The order of the low levels of BeH₆⁸⁺ (centred hexagon, R = 1.5 bohr)

Two electrons move in the continuum around fixed nuclei: H(1), H(2), H(3), H(4), H(5) and H(6) go round a regular hexagon, at a distance R from Be at its centre, where R = 1.5. In atomic units Ĥ = h₁ + h₂ + 1/r₁₂, with h = −∇²/2 − 4/r_Be − 1/r_H(1) − 1/r_H(2) − 1/r_H(3) − 1/r_H(4) − 1/r_H(5) − 1/r_H(6). Energies omit the nuclear repulsion, 6·1/1.5 + 6·4/1.5 + 6·1/2.598 + 3·1/3 ≈ 23.309. The point group is D6h, with Be at (0, 0, 0) and H(1) at (1.50, 0, 0) and the others placed by symmetry. Levels are numbered 1¹A₁g, 2¹A₁g, … in each sector. How much of their order can be proved?

Bounds are rounded outwards (lower ones down, upper ones up). Gaps come from the printed numbers.

The states of h below −2.99 are counted by the eigenvalues above 1 of its Birman–Schwinger kernel. Expanding that in 1428 Sturmians, with a bound on the rest, shows that eigenvalue number 17 is at most 0.962, so there are only 16: 4×a₁g + 2×e₁u + 2×a₂u + e₂g + e₁g + b₁u + b₂u. Gaussian orbitals |i⟩ approximate those, and 2×e₁u + e₂g + 2×a₂u + e₁g + 3×a₁g + b₁u more allow for correlation. Bounds on their residuals prove h ≥ Σ eᵢ|i⟩⟨i| − 2.99(1 − P), where P projects on all 30. These are the main ones used below, with their radius about the centre of charge, their mean inverse distance from each kind of centre (which shows where they sit) and their e:

orbital | √⟨r²⟩ | ⟨1/r_Be⟩ | ⟨1/r_H(1)⟩ | e
1a₁g | 0.433 | 4.00 | 0.67 | −12.003
1e₁u | 1.21 | 1.06 | 0.71 | −6.126
2a₁g | 1.38 | 1.15 | 0.70 | −5.923
1a₂u | 1.13 | 1.16 | 0.60 | −5.506
1e₂g | 1.6 | 0.71 | 0.71 | −4.587
3a₁g | 1.7 | 0.80 | 0.56 | −3.920
1e₁g | 1.7 | 0.69 | 0.55 | −3.849
2e₁u | 1.9 | 0.84 | 0.59 | −3.802

Without repulsion a configuration has its bare energy, the sum of its e. A state with an electron outside P is only known to lie above −12.003 − 2.99 = −14.993, a ceiling on every bound from these orbitals. Bazley's projection restores part of the repulsion: by Cauchy–Schwarz, 1/r₁₂ is at least the operator that is (Q r₁₂ Q)⁻¹ on a set Q of configurations and 0 elsewhere, so that replacement lowers every level. Here Q holds all 900 products, and the true Ĥ in the same space gives upper bounds (41 s). Each gap is relative to the level's distance below the one-electron ion at −12.001.

level | leading configuration (uncertified) | its bare energy | lower | upper | gap
1¹A₁g | (1a₁g)² 98% | −12.003 − 12.003 = −24.006 | −21.876 | −21.647 | 2.4%
1³E₁u | 1a₁g 1e₁u 98% | −12.003 − 6.126 = −18.129 | −17.229 | −17.212 | 0.33%
1¹E₁u | 1a₁g 1e₁u 96% | −12.003 − 6.126 = −18.129 | −17.147 | −17.110 | 0.72%
1³A₁g | 1a₁g 2a₁g 99% | −12.003 − 5.923 = −17.926 | −17.128 | −17.114 | 0.27%
2¹A₁g | 1a₁g 2a₁g 95% | −12.003 − 5.923 = −17.926 | −16.989 | −16.922 | 1.4%
1³A₂u | 1a₁g 1a₂u 98% | −12.003 − 5.506 = −17.509 | −16.546 | −16.528 | 0.40%
1¹A₂u | 1a₁g 1a₂u 96% | −12.003 − 5.506 = −17.509 | −16.442 | −16.400 | 0.95%
1³E₂g | 1a₁g 1e₂g over 99% | −12.003 − 4.587 = −16.590 | −15.925 | −15.902 | 0.59%
1¹E₂g | 1a₁g 1e₂g over 99% | −12.003 − 4.587 = −16.590 | −15.922 | −15.896 | 0.67%
2³A₁g | 1a₁g 3a₁g 99% | −12.003 − 3.920 = −15.923 | −15.244 | −15.221 | 0.71%
3¹A₁g | 1a₁g 3a₁g 94% | −12.003 − 3.920 = −15.923 | −15.215 | −15.177 | 1.2%
1³E₁g | 1a₁g 1e₁g 99% | −12.003 − 3.849 = −15.852 | −15.210 | −15.187 | 0.72%
1¹E₁g | 1a₁g 1e₁g 99% | −12.003 − 3.849 = −15.852 | −15.207 | −15.182 | 0.79%
2³E₁u | 1a₁g 2e₁u 97% | −12.003 − 3.802 = −15.805 | −15.114 | −15.069 | 1.5%

The same calculation puts every other level at −15.043 or above, so exactly 4·1 + 3·2 + 3·3 + 4·6 = 43 states lie lower, counting each level's spin and spatial degeneracy. The proved order is 1¹A₁g < 1³E₁u < {1¹E₁u, 1³A₁g} < 2¹A₁g < 1³A₂u < 1¹A₂u < {1³E₂g, 1¹E₂g} < 2³A₁g < {3¹A₁g, 1³E₁g, 1¹E₁g} < 2³E₁u, with overlapping enclosures in braces.

Separate Temple–Lehmann bounds with correlated Gaussians narrow 1¹A₁g to [−21.6603610, −21.6602842], 1³E₁u to [−17.21556, −17.21426], 1³A₁g to [−17.118302, −17.117366] and 2¹A₁g to [−16.9376, −16.9318].

Where one configuration makes up at least half of both a triplet and a singlet of the same symmetry, the best of these enclosures test Hund's rule. The means are those of the pure configuration in each spin:

configuration | levels | ⟨r₁₂⟩ | ⟨1/r₁₂⟩ | singlet − triplet | lower level
1a₁g 1e₁u | 1³E₁u, 1¹E₁u | 1.23, 1.16 | 0.955, 1.11 | [0.06726, 0.10556] | triplet
1a₁g 2a₁g | 1³A₁g, 2¹A₁g | 1.37, 1.34 | 0.833, 1.05 | [0.179766, 0.186502] | triplet
1a₁g 1a₂u | 1³A₂u, 1¹A₂u | 1.16, 1.07 | 1.02, 1.21 | [0.086, 0.146] | triplet
1a₁g 1e₂g | 1³E₂g, 1¹E₂g | 1.60, 1.60 | 0.699, 0.710 | [−0.020, 0.029] | undecided
1a₁g 3a₁g | 2³A₁g, 3¹A₁g | 1.63, 1.62 | 0.716, 0.774 | [0.006, 0.067] | triplet
1a₁g 1e₁g | 1³E₁g, 1¹E₁g | 1.68, 1.67 | 0.682, 0.692 | [−0.020, 0.028] | undecided